# A lower bound that keeps the on-site repulsion, by freezing one spin at a time: the π electrons of thionyl imide with its N–S bond stretched to 2.05 Å

Thionyl imide (HNOS, SMILES N=S=O), with its N–S bond stretched from 1.52 to 2.05 Å. Bond lengths in Å: S–O 1.44. We keep 4 electrons in 3 atom-centred combinations of RHF/def2-SVP orbitals, and freeze the other 28. They are 1 = p(N), 2 = p(S), 3 = p(O). Only the Coulomb integrals (pp|qq) are kept, and the mean field of the others is included in h.

H = Σ h_pq E_pq + ½ Σ (pq|rs) (E_pq E_rs − δ_qr E_ps), where E_pq = a†_p↑ a_q↑ + a†_p↓ a_q↓. It is defined by these rounded integrals, in units of 10 millihartree, with h_pq = h_qp and (pq|rs) = (qp|rs) = (rs|pq). Any others are zero.
h11 = −131, h22 = −137, h33 = −160, h12 = −5, h13 = 2, h23 = −13
(11|11) = 65, (11|22) = 24, (11|33) = 18, (22|22) = 49, (22|33) = 32, (33|33) = 78

Proved bounds are rounded outwards, gaps and percentages come from the printed bounds, and a number after “at most” is rounded up. Means, estimates and other approximate numbers below are rounded one at a time, so a list of them can miss its exact total in the last digit, and one that shows as zero may just be small.

The aim is to bound the lowest energy E of 4 electrons from below, by an argument whose matrices have only one row for each orbital. Write n1 = E_11, T12 = E_12 + E_21 and so on, and |A|² = A†A.

## A trial state

For an upper bound use a Gutzwiller state ψ. Start from the determinant with these molecular orbitals, given as unnormalized combinations of orbitals 1 to 3:
two electrons in each of (−1, 4, 10) and (10, 2, −1)
Expand it in occupations of the original orbitals, and multiply each term by g_p for every doubly occupied p, with g = (0.2, 1, 0.4).
Summing exactly over its 9 determinants gives, for the occupations and the main hops,
⟨n1⟩ ≈ 1.34, ⟨n2⟩ ≈ 1.27, ⟨n3⟩ ≈ 1.39, ⟨T12⟩ ≈ 1.20, ⟨T23⟩ ≈ 1.27
The one-electron part of H has the mean −596.207 and the repulsion 191.362, both rounded up, so E ≤ −404.84.

## Dropping the fluctuations

Measure the charges from round values near their means, δn = n − (1.3, 1.3, 1.4), and let W = ½ Σ (pp|qq) δn_p δn_q, summed over all p and q. Then
H − W = −304.33 − 22.6 n1 − 21.8 n2 − 24.8 n3 − 5 T12 + 2 T13 − 13 T23
Call the matrix of this one-electron operator F. Its eigenvalues, rounded down and checked exactly, are −36.65, −24.17 and −8.4. The Coulomb matrix (pp|qq) is positive definite, so dropping W and filling the lowest levels gives Onsager's bound, E ≥ −304.33 − 2·36.65 − 2·24.17 = −425.97.

That is about 21.13 below the upper bound, and ⟨W⟩ in ψ accounts for 16.22 of it, because hopping keeps the charges fluctuating:
⟨δn1²⟩ ≈ 0.25, ⟨δn2²⟩ ≈ 0.40, ⟨δn3²⟩ ≈ 0.28

## How much on-site repulsion can be kept

The next argument can handle on-site terms ½ u_p δn_p², so take as much of them out of W as leaves the rest a sum of squares. Then Σ u_p c_p² can't exceed Σ (pp|qq) c_p c_q for any charges c that add up to zero. The tightest limits from moving one charge between two orbitals, along with the tightest for each orbital, are
u1 + u2 ≤ 66, u2 + u3 ≤ 63
W is smallest on a pattern of charges near c = (−1, 2, −1), which gives the limit u1 + 4 u2 + u3 ≤ 151.
Each unit of u_p gains about ½ ⟨δn_p²⟩, and the estimates here use unrounded values. Equal values can go up to about 25.1, for an estimated gain of 11.6. By this estimate, it is better to spend where the fluctuation is largest for its coefficient in these limits. Within the limits from every possible c, we maximize a weighted sum of the √(u_p + ū), where ū is the limit for equal values. We try weighting by the fluctuations, and then by how fast each u_p raises the next argument's bound, and keep the u with the higher bound. Tuning numerically gives
u = (54, 10, 51), with an estimated gain of 15.8.
The δn add up to zero, so eliminate δn3 from W′ = W − ½ Σ u_p δn_p² and complete the square in each of the others in turn. The weights are about 1.0 and 0.75, both positive, so W′ ≥ 0, and dropping it leaves a Hubbard model.

## Freezing one spin at a time

Let z_p = n_p − 1 and s_pσ = 2 a†_pσ a_pσ − 1, which is ±1. Then ½ u_p z_p² = Δ_p (1 + s_p↑ s_p↓), with Δ = u/4. Following Langer and Mattis, give half of this interaction to each spin. The up electrons then move in a potential ±Δ_p that the down electrons set:
K↑ = Σ M_pq (a†_p↑ a_q↑ − ½ δ_pq), with M_pq = f_pq + δ_pq Δ_p s_p↓,
and likewise for K↓. Off the diagonal, f = F. On it, f_pp = F_pp − u_p z̄_p − μ − v_p, where z̄ = z − δn is roughly the mean of z, and μ is a chemical potential, which is tuned, and usually puts zero between the filled and empty eigenvalues of f, or near a half-filled one. The terms v_p z_p are held back to cancel ones that the squares will produce, so v is adjusted to match those, both before and after the squares are rounded. Take
Δ = (13.5, 2.5, 12.75)
z̄ = (0.3, 0.3, 0.4)
μ = −18
v = (−8.2, −0.4, −7)
Then f has the diagonal (−12.6, −6.4, −20.2). The constant gains tr F + Σ Δ + ½ Σ u z̄² + μ Σ z, and becomes −304.33 − 69.2 + 28.75 + 6.96 − 18 = −355.82. So
H ≥ K↑ + K↓ − 355.82 − 8.2 z1 − 0.4 z2 − 7 z3

For two vectors χ and φ, let C = Σ χ_p a_p↑ and B = Σ (Mφ)_p a_p↑. The s_p↓ commute with every a_q↑, so B†B + BB† is just |Mφ|², and the terms with six fermion operators cancel between these two squares:
|wC + B|² + |wC† − B†|² = w² |χ|² + |Mφ|² + w ([C†, B] + [B†, C])
If the χ and φ run over dual bases, the commutators add up to 4K↑. Since s² = 1, |Mφ|² = φ·Qφ + 2 Σ Δ_p φ_p (fφ)_p s_p↓, where Q = f² + Δ². So, dividing by 4w and adding the two spins,
K↑ + K↓ ≥ −Σ (w |χ|² + φ·Qφ/w)/2 − Σ r_p z_p, with r_p = Δ_p Σ φ_p (fφ)_p/w,
where the unlabelled sums run over the basis, and each member has its own w > 0. Call the first sum the cost. The lower triangle of Q, rounded, is
1: 370
2: 69, 241
3: −1, 336, 744

## Choosing the basis

The simplest choice makes χ = φ each orbital in turn, with w = √Q_pp. The cost is then about 19.2 + 15.5 + 27.3 = 62.0, which would give about −417.8 if the terms in z still cancelled. That wastes the off-diagonal part of Q. Replacing the basis vector φ⁽ᵏ⁾ by φ⁽ᵏ⁾ − x φ⁽ʲ⁾, and χ⁽ʲ⁾ by χ⁽ʲ⁾ + x χ⁽ᵏ⁾, keeps the bases dual. To second order it is best at x = Q_jk/(w_j (w_j + w_k)), where it gains Q_jk²/(2 w_j w_k (w_j + w_k)). These are the pairs with a Q_jk that is not rounded to zero, or the twelve largest if there are more, worked out from the unrounded Q.

| j, k | x | estimated gain |
| --- | --- | --- |
| 1, 2 | 0.10 | 0.23 |
| 1, 3 | 0.00 | 0.00 |
| 2, 3 | 0.51 | 3.11 |

No basis can bring the cost below the trace of √Q, which is about 57.5. That is reached when Σ w χχᵀ = √Q, so take the χ from completing squares in √Q, which to first order gives the x above. We choose the basis before the last adjustment of v, and so with a Q slightly different from the one shown. The dual vectors φ form a triangular matrix. Round it to one decimal, move entries below its diagonal by 0.1 where that lowers the cost, and drop those that gain almost nothing. The χ are then the exact duals of the φ, and are shown rounded. Each w is near √(φ·Qφ/|χ|²), and each cost (w |χ|² + φ·Qφ/w)/2 is rounded up.

| φ | χ | φ·Qφ | w | cost |
| --- | --- | --- | --- | --- |
| (1, 0, 0) | (1, 0.1, −0.03) | 370 | 19 | 19.35 |
| (−0.1, 1, 0) | (0, 1, 0.7) | 231 | 12 | 18.57 |
| (0.1, −0.7, 1) | (0, 0, 1) | 385.6 | 20 | 19.64 |

They give r ≈ (−8.25, −0.44, −6.95). Since |z_p| ≤ 1, what is left of Σ (v_p − r_p) z_p is at least −0.14. Hence
E ≥ −355.82 − 19.35 − 18.57 − 19.64 − 0.14 = −413.52
which closes 59% of the gap between Onsager's bound and the upper bound.

## Where the slack is

The lower bound is at most 8.68 below the upper bound. Evaluating each nonnegative part in ψ shows where that slack lies.

| part | slack |
| --- | --- |
| W′, the repulsion that was dropped | 0.46 |
| the squares of the first row | 4.15 |
| the squares of the second row | 1.07 |
| the squares of the third row | 2.83 |
| rounding, and the leftover terms in z | 0.16 |
| rounding of the total and of the rows above | 0.01 |

## Result

So −413.52 ≤ E ≤ −404.84 is proved for this Hamiltonian. The window is 8.68 wide (about 87 millihartree). Diagonalizing in floating point gives E ≈ −404.94, which isn't part of the proof.

# The same method for the π electrons of the molecule C=C1OC=C1Cl with its O–C4 bond stretched to 1.60 Å

The molecule C₄H₃ClO (SMILES C=C1OC=C1Cl, with its heavy atoms numbered from the left), with its O–C4 bond stretched from 1.40 to 1.60 Å. Bond lengths in Å: C1–C2 1.32; C4–C5 1.34. We keep 8 electrons in 6 atom-centred combinations of RHF/6-31G* orbitals, and freeze the other 44. They are 1 = p(C1), 2 = p(C2), 3 = p(O), 4 = p(C4), 5 = p(C5), 6 = p(Cl). Only the Coulomb integrals (pp|qq) are kept, and the mean field of the others is included in h.

H = Σ h_pq E_pq + ½ Σ (pq|rs) (E_pq E_rs − δ_qr E_ps), where E_pq = a†_p↑ a_q↑ + a†_p↓ a_q↓. It is defined by these rounded integrals, in units of 10 millihartree, with h_pq = h_qp and (pq|rs) = (qp|rs) = (rs|pq). Any others are zero.
h11 = −178, h22 = −232, h33 = −262, h44 = −213, h55 = −234, h66 = −207, h12 = −16, h13 = 2, h14 = 1, h15 = 2, h23 = −13, h24 = −1, h25 = −12, h26 = 1, h34 = −8, h35 = 1, h45 = −15, h46 = 2, h56 = −10
(11|11) = 60, (11|22) = 34, (11|33) = 21, (11|44) = 15, (11|55) = 19, (11|66) = 14, (22|22) = 65, (22|33) = 34, (22|44) = 24, (22|55) = 31, (22|66) = 17, (33|33) = 79, (33|44) = 30, (33|55) = 24, (33|66) = 14, (44|44) = 62, (44|55) = 34, (44|66) = 18, (55|55) = 64, (55|66) = 28, (66|66) = 54

The aim is to bound the lowest energy E of 8 electrons from below, by an argument whose matrices have only one row for each orbital.

## A trial state

For an upper bound use a Gutzwiller state ψ. Start from the determinant with these molecular orbitals, given as unnormalized combinations of orbitals 1 to 6:
two electrons in each of (−5, 6, 50, 3, −4, 0), (−1, −1, 0, −6, 6, 50), (−4, 8, −1, 50, 42, 1) and (50, 34, 1, −6, 6, 0)
Expand it in occupations of the original orbitals, and multiply each term by g_p for every doubly occupied p, with g = (0.5, 0.9, 0.7, 0.55, 0.8, 0.75).
Summing exactly over its 225 determinants gives, for the occupations and the main hops,
⟨n1⟩ ≈ 1.08, ⟨n2⟩ ≈ 0.98, ⟨n3⟩ ≈ 1.91, ⟨n4⟩ ≈ 1.04, ⟨n5⟩ ≈ 1.05, ⟨n6⟩ ≈ 1.94, ⟨T12⟩ ≈ 1.72, ⟨T23⟩ ≈ 0.54, ⟨T25⟩ ≈ 0.49, ⟨T34⟩ ≈ 0.22, ⟨T45⟩ ≈ 1.70, ⟨T56⟩ ≈ 0.48
The one-electron part of H has the mean −1864.16 and the repulsion 735.77, both rounded up, so E ≤ −1128.39.

## Dropping the fluctuations

Measure the charges from round values near their means, δn = n − (1.1, 1, 1.9, 1, 1.1, 1.9), and let W = ½ Σ (pp|qq) δn_p δn_q, summed over all p and q. Then
H − W = −971.445 − 5.6 n1 − 7.1 n2 − 11.3 n3 − 12.9 n4 − 10.9 n5 − 23.6 n6 − 16 T12 + 2 T13 + T14 + 2 T15 − 13 T23 − T24 − 12 T25 + T26 − 8 T34 + T35 − 15 T45 + 2 T46 − 10 T56
Its eigenvalues, rounded down and checked exactly, are −37.11, −26.71, −19.61, −10.49, 2.24 and 20.25. The Coulomb matrix (pp|qq) is positive definite, so dropping W and filling the lowest levels gives Onsager's bound, E ≥ −971.445 − 2·37.11 − 2·26.71 − 2·19.61 − 2·10.49 = −1159.285.

That is about 30.90 below the upper bound, and ⟨W⟩ in ψ accounts for 23.50 of it, because hopping keeps the charges fluctuating:
⟨δn1²⟩ ≈ 0.32, ⟨δn2²⟩ ≈ 0.35, ⟨δn3²⟩ ≈ 0.08, ⟨δn4²⟩ ≈ 0.32, ⟨δn5²⟩ ≈ 0.35, ⟨δn6²⟩ ≈ 0.06

## How much on-site repulsion can be kept

The next argument can handle on-site terms ½ u_p δn_p², so take as much of them out of W as leaves the rest a sum of squares. Then Σ u_p c_p² can't exceed Σ (pp|qq) c_p c_q for any charges c that add up to zero. The tightest limits from moving one charge between two orbitals, along with the tightest for each orbital, are
u1 + u2 ≤ 57, u2 + u3 ≤ 76, u2 + u5 ≤ 67, u4 + u5 ≤ 58, u5 + u6 ≤ 62
W is smallest on a pattern of charges near c = (1, −2, 1, −1, 2, −1), which gives the limit u1 + 4 u2 + u3 + u4 + 4 u5 + u6 ≤ 271.
Equal values can go up to about 22.2, for an estimated gain of 16.5. Tuning numerically gives
u = (32, 16, 27, 28, 19, 18), with an estimated gain of 17.3.
With these values, the rest of W is smallest on a pattern of charges near c = (2, −2, 1, −2, 2, −1), which gives the limit 4 u1 + 4 u2 + u3 + 4 u4 + 4 u5 + u6 ≤ 437.
The δn add up to zero, so eliminate δn6 from W′ = W − ½ Σ u_p δn_p² and complete the square in each of the others in turn. The weights are about 18, 4.4, 15, 7.2 and 0.86, all positive, so W′ ≥ 0, and dropping it leaves a Hubbard model.

## Freezing one spin at a time

Take
Δ = (8, 4, 6.75, 7, 4.75, 4.5)
z̄ = (0.1, 0, 0.9, 0, 0.1, 0.9)
μ = −7
v = (−0.6, 0.2, −5.5, −0.8, −0.6, −4.1)
Then f has the diagonal (−1.2, −0.3, −23.1, −5.1, −5.2, −28.7). The constant gains tr F + Σ Δ + ½ Σ u z̄² + μ Σ z, and becomes −971.445 − 71.4 + 35 + 18.48 − 14 = −1003.365. So
H ≥ K↑ + K↓ − 1003.365 − 0.6 z1 + 0.2 z2 − 5.5 z3 − 0.8 z4 − 0.6 z5 − 4.1 z6

The lower triangle of Q, rounded, is
1: 330
2: −27, 587
3: 153, 268, 817
4: −36, 275, 226, 370
5: 166, 26, 252, 141, 524
6: −34, 89, −39, 81, 297, 949

## Choosing the basis

The simplest choice makes χ = φ each orbital in turn, with w = √Q_pp. The cost is then about 18.2 + 24.2 + 28.6 + 19.2 + 22.9 + 30.8 = 143.9, which would give about −1147.3 if the terms in z still cancelled. That wastes the off-diagonal part of Q. These are the pairs with a Q_jk that is not rounded to zero, or the twelve largest if there are more, worked out from the unrounded Q.

| j, k | x | estimated gain |
| --- | --- | --- |
| 1, 3 | 0.18 | 0.48 |
| 1, 4 | −0.05 | 0.05 |
| 1, 5 | 0.22 | 0.81 |
| 2, 3 | 0.21 | 0.98 |
| 2, 4 | 0.26 | 1.87 |
| 2, 6 | 0.07 | 0.10 |
| 3, 4 | 0.17 | 0.97 |
| 3, 5 | 0.17 | 0.94 |
| 3, 6 | −0.02 | 0.01 |
| 4, 5 | 0.17 | 0.53 |
| 4, 6 | 0.08 | 0.11 |
| 5, 6 | 0.24 | 1.17 |

No basis can bring the cost below the trace of √Q, which is about 135.4. That is reached when Σ w χχᵀ = √Q, so take the χ from completing squares in √Q, which to first order gives the x above.

| φ | χ | φ·Qφ | w | cost |
| --- | --- | --- | --- | --- |
| (1, 0, 0, 0, 0, 0) | (1, 0, 0.2, −0.08, 0.204, −0.059) | 330.4 | 17 | 19 |
| (0, 1, 0, 0, 0, 0) | (0, 1, 0.2, 0.32, −0.016, 0.075) | 587 | 23 | 25.97 |
| (−0.2, −0.2, 1, 0, 0, 0) | (0, 0, 1, 0.1, 0.12, −0.06) | 683.1 | 26 | 26.51 |
| (0.1, −0.3, −0.1, 1, 0, 0) | (0, 0, 0, 1, 0.2, 0.06) | 231.3 | 15 | 15.54 |
| (−0.2, 0.1, −0.1, −0.2, 1, 0) | (0, 0, 0, 0, 1, 0.3) | 395 | 19 | 20.75 |
| (0.1, −0.1, 0.1, 0, −0.3, 1) | (0, 0, 0, 0, 0, 1) | 777.5 | 28 | 27.89 |

They give r ≈ (−0.597, 0.165, −5.495, −0.827, −0.622, −4.146). Since |z_p| ≤ 1, what is left of Σ (v_p − r_p) z_p is at least −0.14. Hence
E ≥ −1003.365 − 19 − 25.97 − 26.51 − 15.54 − 20.75 − 27.89 − 0.14 = −1139.165
which closes 65% of the gap between Onsager's bound and the upper bound.

## Where the slack is

The lower bound is at most 10.78 below the upper bound.

| part | slack |
| --- | --- |
| W′, the repulsion that was dropped | 6.16 |
| the squares of the first row | 0.17 |
| the squares of the second row | 0.66 |
| the squares of the third row | 1.90 |
| the squares of the fourth row | 0.47 |
| the squares of the fifth row | 0.71 |
| the squares of the sixth row | 0.50 |
| rounding, and the leftover terms in z | 0.20 |
| rounding of the total and of the rows above | 0.01 |

## Result

So, rounding outwards, −1139.17 ≤ E ≤ −1128.39 is proved for this Hamiltonian. The window is 10.78 wide (about 108 millihartree). Diagonalizing in floating point gives E ≈ −1128.72, which isn't part of the proof.

# The same method for the π electrons of the molecule C=C1OC=C1Cl with its O–C4 bond stretched to 2.20 Å

The molecule C₄H₃ClO (SMILES C=C1OC=C1Cl, with its heavy atoms numbered from the left), with its O–C4 bond stretched from 1.40 to 2.20 Å. Bond lengths in Å: C1–C2 1.34; C4–C5 1.32. We keep 8 electrons in 6 atom-centred combinations of RHF/6-31G* orbitals, and freeze the other 44. They are 1 = p(C1), 2 = p(C2), 3 = p(O), 4 = p(C4), 5 = p(C5), 6 = p(Cl). Only the Coulomb integrals (pp|qq) are kept, and the mean field of the others is included in h.

H = Σ h_pq E_pq + ½ Σ (pq|rs) (E_pq E_rs − δ_qr E_ps), where E_pq = a†_p↑ a_q↑ + a†_p↓ a_q↓. It is defined by these rounded integrals, in units of 10 millihartree, with h_pq = h_qp and (pq|rs) = (qp|rs) = (rs|pq). Any others are zero.
h11 = −178, h22 = −228, h33 = −244, h44 = −207, h55 = −233, h66 = −208, h12 = −15, h13 = 2, h14 = 1, h15 = 1, h23 = −14, h24 = 1, h25 = −12, h26 = 1, h34 = −3, h35 = 1, h45 = −15, h46 = 1, h56 = −9
(11|11) = 60, (11|22) = 34, (11|33) = 21, (11|44) = 14, (11|55) = 20, (11|66) = 15, (22|22) = 65, (22|33) = 35, (22|44) = 22, (22|55) = 32, (22|66) = 18, (33|33) = 78, (33|44) = 23, (33|55) = 23, (33|66) = 13, (44|44) = 62, (44|55) = 34, (44|66) = 19, (55|55) = 65, (55|66) = 28, (66|66) = 54

The aim is to bound the lowest energy E of 8 electrons from below, by an argument whose matrices have only one row for each orbital.

## A trial state

For an upper bound use a Gutzwiller state ψ. Start from the determinant with these molecular orbitals, given as unnormalized combinations of orbitals 1 to 6:
two electrons in each of (−7, 8, 50, 0, −2, 0), (−1, 0, 0, −4, 6, 50), (−5, 3, 0, 50, 30, 0) and (50, 31, 2, −4, 11, 0)
Expand it in occupations of the original orbitals, and multiply each term by g_p for every doubly occupied p, with g = (0.45, 0.9, 0.65, 0.5, 0.8, 0.75).
Summing exactly over its 225 determinants gives, for the occupations and the main hops,
⟨n1⟩ ≈ 1.11, ⟨n2⟩ ≈ 0.95, ⟨n3⟩ ≈ 1.87, ⟨n4⟩ ≈ 1.19, ⟨n5⟩ ≈ 0.92, ⟨n6⟩ ≈ 1.96, ⟨T12⟩ ≈ 1.61, ⟨T23⟩ ≈ 0.74, ⟨T25⟩ ≈ 0.55, ⟨T45⟩ ≈ 1.68, ⟨T56⟩ ≈ 0.43
The one-electron part of H has the mean −1811.038 and the repulsion 714.443, both rounded up, so E ≤ −1096.59.

## Dropping the fluctuations

Measure the charges from round values near their means, δn = n − (1.1, 0.9, 1.9, 1.2, 0.9, 2), and let W = ½ Σ (pp|qq) δn_p δn_q, summed over all p and q. Then
H − W = −947.03 − 6.7 n1 − 6.9 n2 − 5.9 n3 − 16.1 n4 − 15.7 n5 − 21.6 n6 − 15 T12 + 2 T13 + T14 + T15 − 14 T23 + T24 − 12 T25 + T26 − 3 T34 + T35 − 15 T45 + T46 − 9 T56
Its eigenvalues, rounded down and checked exactly, are −37.19, −25.12, −20.75, −8.22, −0.82 and 19.17. The Coulomb matrix (pp|qq) is positive definite, so dropping W and filling the lowest levels gives Onsager's bound, E ≥ −947.03 − 2·37.19 − 2·25.12 − 2·20.75 − 2·8.22 = −1129.59.

That is about 33.00 below the upper bound, and ⟨W⟩ in ψ accounts for 23.62 of it, because hopping keeps the charges fluctuating:
⟨δn1²⟩ ≈ 0.30, ⟨δn2²⟩ ≈ 0.36, ⟨δn3²⟩ ≈ 0.12, ⟨δn4²⟩ ≈ 0.30, ⟨δn5²⟩ ≈ 0.34, ⟨δn6²⟩ ≈ 0.04

## How much on-site repulsion can be kept

The next argument can handle on-site terms ½ u_p δn_p², so take as much of them out of W as leaves the rest a sum of squares. Then Σ u_p c_p² can't exceed Σ (pp|qq) c_p c_q for any charges c that add up to zero. The tightest limits from moving one charge between two orbitals, along with the tightest for each orbital, are
u1 + u2 ≤ 57, u2 + u3 ≤ 73, u2 + u5 ≤ 66, u4 + u5 ≤ 59, u5 + u6 ≤ 63
W is smallest on a pattern of charges near c = (−2, 3, −1, 1, −2, 1), which gives the limit 4 u1 + 9 u2 + u3 + u4 + 4 u5 + u6 ≤ 455.
Equal values can go up to about 22.4, for an estimated gain of 16.4. Tuning numerically gives
u = (37, 12, 43, 27, 22, 13), with an estimated gain of 18.3.
With these values, the rest of W is smallest on a pattern of charges near c = (−2, 2, −1, 2, −2, 1), which gives the limit 4 u1 + 4 u2 + u3 + 4 u4 + 4 u5 + u6 ≤ 458.
The δn add up to zero, so eliminate δn6 from W′ = W − ½ Σ u_p δn_p² and complete the square in each of the others in turn. The weights are about 17, 3.1, 7.3, 8.4 and 0.57, all positive, so W′ ≥ 0, and dropping it leaves a Hubbard model.

## Freezing one spin at a time

Take
Δ = (9.25, 3, 10.75, 6.75, 5.5, 3.25)
z̄ = (0.1, −0.1, 0.9, 0.2, −0.1, 1)
μ = −8
v = (−1.1, 0.2, −8.7, −2.5, −0.3, −3)
Then f has the diagonal (−1.3, 2.1, −27.9, −11, −5.2, −23.6). The constant gains tr F + Σ Δ + ½ Σ u z̄² + μ Σ z, and becomes −947.03 − 72.9 + 38.5 + 24.81 − 16 = −972.62. So
H ≥ K↑ + K↓ − 972.62 − 1.1 z1 + 0.2 z2 − 8.7 z3 − 2.5 z4 − 0.3 z5 − 3 z6

The lower triangle of Q, rounded, is
1: 318
2: −51, 580
3: 150, 316, 1104
4: −48, 199, 90, 404
5: 161, −16, 182, 220, 509
6: −23, 88, −26, 101, 232, 651

## Choosing the basis

The simplest choice makes χ = φ each orbital in turn, with w = √Q_pp. The cost is then about 17.8 + 24.1 + 33.2 + 20.1 + 22.6 + 25.5 = 143.3, which would give about −1115.9 if the terms in z still cancelled. That wastes the off-diagonal part of Q. These are the pairs with a Q_jk that is not rounded to zero, or the twelve largest if there are more, worked out from the unrounded Q.

| j, k | x | estimated gain |
| --- | --- | --- |
| 1, 2 | −0.07 | 0.07 |
| 1, 3 | 0.16 | 0.37 |
| 1, 4 | −0.07 | 0.09 |
| 1, 5 | 0.22 | 0.79 |
| 2, 3 | 0.23 | 1.09 |
| 2, 4 | 0.19 | 0.93 |
| 2, 6 | 0.07 | 0.13 |
| 3, 4 | 0.05 | 0.11 |
| 3, 5 | 0.10 | 0.40 |
| 4, 5 | 0.26 | 1.25 |
| 4, 6 | 0.11 | 0.22 |
| 5, 6 | 0.21 | 0.97 |

No basis can bring the cost below the trace of √Q, which is about 135.6. That is reached when Σ w χχᵀ = √Q, so take the χ from completing squares in √Q, which to first order gives the x above.

| φ | χ | φ·Qφ | w | cost |
| --- | --- | --- | --- | --- |
| (1, 0, 0, 0, 0, 0) | (1, −0.1, 0.17, −0.12, 0.289, −0.038) | 318.3 | 17 | 19.04 |
| (0.1, 1, 0, 0, 0, 0) | (0, 1, 0.3, 0.2, −0.09, 0.123) | 573.4 | 22 | 25.72 |
| (−0.2, −0.3, 1, 0, 0, 0) | (0, 0, 1, 0, 0.1, −0.07) | 913 | 30 | 30.45 |
| (0.1, −0.2, 0, 1, 0, 0) | (0, 0, 0, 1, 0.4, 0.02) | 342.7 | 17 | 19.95 |
| (−0.3, 0.2, −0.1, −0.4, 1, 0) | (0, 0, 0, 0, 1, 0.3) | 288 | 16 | 17.72 |
| (0.1, −0.2, 0.1, 0.1, −0.3, 1) | (0, 0, 0, 0, 0, 1) | 523.6 | 23 | 22.89 |

They give r ≈ (−1.051, 0.199, −8.761, −2.535, −0.233, −2.967). Since |z_p| ≤ 1, what is left of Σ (v_p − r_p) z_p is at least −0.25. Hence
E ≥ −972.62 − 19.04 − 25.72 − 30.45 − 19.95 − 17.72 − 22.89 − 0.25 = −1108.64
which closes 63% of the gap between Onsager's bound and the upper bound.

## Where the slack is

The lower bound is at most 12.05 below the upper bound.

| part | slack |
| --- | --- |
| W′, the repulsion that was dropped | 5.37 |
| the squares of the first row | 0.37 |
| the squares of the second row | 0.96 |
| the squares of the third row | 2.77 |
| the squares of the fourth row | 0.73 |
| the squares of the fifth row | 0.99 |
| the squares of the sixth row | 0.57 |
| rounding, and the leftover terms in z | 0.31 |
| rounding of the total and of the rows above | −0.02 |

## Result

So −1108.64 ≤ E ≤ −1096.59 is proved for this Hamiltonian. The window is 12.05 wide (about 121 millihartree). Diagonalizing in floating point gives E ≈ −1096.81, which isn't part of the proof.